Three electrons in a harmonic trap with a barrier, in one dimension

Three electrons (ħ = m = 1) move in the continuum on the whole line, in the potential v(x) = 0.125x² + exp(−(x − 1)²/0.25). They have the softened Coulomb repulsion w(r) = 1/√(r² + 0.25). E is the lowest doublet, and E′ the lowest quartet.

Bounds, including those on v, orbital energies and Onsager's cost, are rounded outwards (lower ones down, upper ones up). Gaps come from the printed numbers.

Cutting the line at ±7 with Neumann conditions can only lower E, and v ≥ 6.125 outside. With one, two or three electrons out there, their repulsion dropped and the rest bounded as below, the energy is at least 1.663 + 6.125 = 7.788, 0.386 + 2 × 6.125 = 12.636 or 3 × 6.125 = 18.375. So a lower bound for |x| < 7 holds on the whole line, up to 7.788.

Inside the cuts, orbitals 1 to 4 have energies of at least 0.386, 0.956, 1.287, 1.868. Dropping w gives E ≥ 2 × 0.386 + 0.956 = 1.728.

Onsager: w is positive definite, so the three electrons with countercharges 0.7, 0.8 and 0.7 at −1.75, −0.25 and 2.25 have energy ≥ 0, self-terms included. In place of their repulsion, v gains 0.7w(|x + 1.75|) + 0.8w(|x + 0.25|) + 0.7w(|x − 2.25|), at a cost of ½(3 + 0.7² + 0.8² + 0.7²)w(0) + 0.56w(1.5) + 0.56w(2.5) + 0.49w(4) ≤ 5.316. The new levels inside the cuts give E ≥ 2 × 2.249 + 2.464 − 5.316 = 1.646, worse than dropping w.

A preliminary trial state gives E ≤ 3.61. Bazley's inequality w ≥ P[P(w + c)⁻¹P]⁻¹P − c holds for any projection P and shift c > 0. If P keeps the orbital products with energy under the cutoff 3.61 + 3c, all others stay at or above 3.61, and a finite matrix gives the bound. Projected singly, the pairs in the orbitals (1,1,2), even or odd under exchange, would trade means for harmonic means:
pair | number | ⟨w⟩ | 1/⟨1/(w + 0.2)⟩ − 0.2
(1,1) even | 1 | 1.108 | 0.894
(1,2) odd | 1.5 | 0.672 − 0.180 ≈ 0.492 | 0.429
(1,2) even | 0.5 | 0.672 + 0.180 ≈ 0.852 | 0.633
First order is about 1.728 + 1.108 + 1.5 × 0.492 + 0.5 × 0.852 ≈ 4.000. The cutoff 4.21 keeps 26 doublets and gives 3.566. The best trial state's main configurations in the first eight orbitals have these uncertified weights.
orbitals | energy | in that matrix's lowest state | in the best trial state
(1,1,2) | 2 × 0.386 + 0.956 = 1.728 | 0.6614 | 0.6280
(1,1,3) | 2 × 0.386 + 1.287 = 2.059 | 0.1362 | 0.1316
(1,2,3) | 0.386 + 0.956 + 1.287 = 2.629 | 0.1073 | 0.1205
(1,1,4) | 2 × 0.386 + 1.868 = 2.640 | 0.0472 | 0.0510
(1,3,4) | 0.386 + 1.287 + 1.868 = 3.541 | 0.0083 | 0.0128
(2,3,3) | 0.956 + 2 × 1.287 = 3.530 | 0.0091 | 0.0123
(1,2,4) | 0.386 + 0.956 + 1.868 = 3.210 | 0.0088 | 0.0118
all others | – | 0.0217 | 0.0320

Rayleigh–Ritz with walls at ±7 gives upper bounds, and gaps are relative to w's effect, 1.87.
c | cutoff | Neumann states | lower | upper | gap | time
0.2 | 4.21 | 26 | 3.566 | 3.618 | 2.8% | 30 ms
0.7 | 5.71 | 72 | 3.588 | 3.601 | 0.70% | 30 ms
1.5 | 8.11 | 225 | 3.5941 | 3.5984 | 0.23% | 60 ms
3 | 12.61 | 789 | 3.59649 | 3.59745 | 0.051% | 0.30 s
At the fixed cutoff 8.11, c = 0.075 gives 3.5878, c = 0.75 gives 3.5923, c = 1.5 gives 3.5941 and c = 1.65 gives only the omitted states' 8.11 − 3 × 1.65 = 3.16. Altogether 3.59649 ≤ E ≤ 3.59745.

The same method encloses the other state.
state | bound without w (inside the cuts) | main orbitals and weight | lower | upper | minus E
lowest quartet | 2.629 | (1,2,3), 91% | 3.91106 | 3.91118 | [0.31361, 0.31469]

Other repulsions give:
w | E | E′ − E
0.1/√(r² + 0.25) | [1.95219, 1.95226] | [0.81553, 0.81563]
0.25/√(r² + 0.25) | [2.26779, 2.26810] | [0.70077, 0.70118]
0.5/√(r² + 0.25) | [2.75197, 2.75267] | [0.54133, 0.54229]
1.5/√(r² + 0.25) | [4.3129, 4.3145] | [0.17464, 0.17675]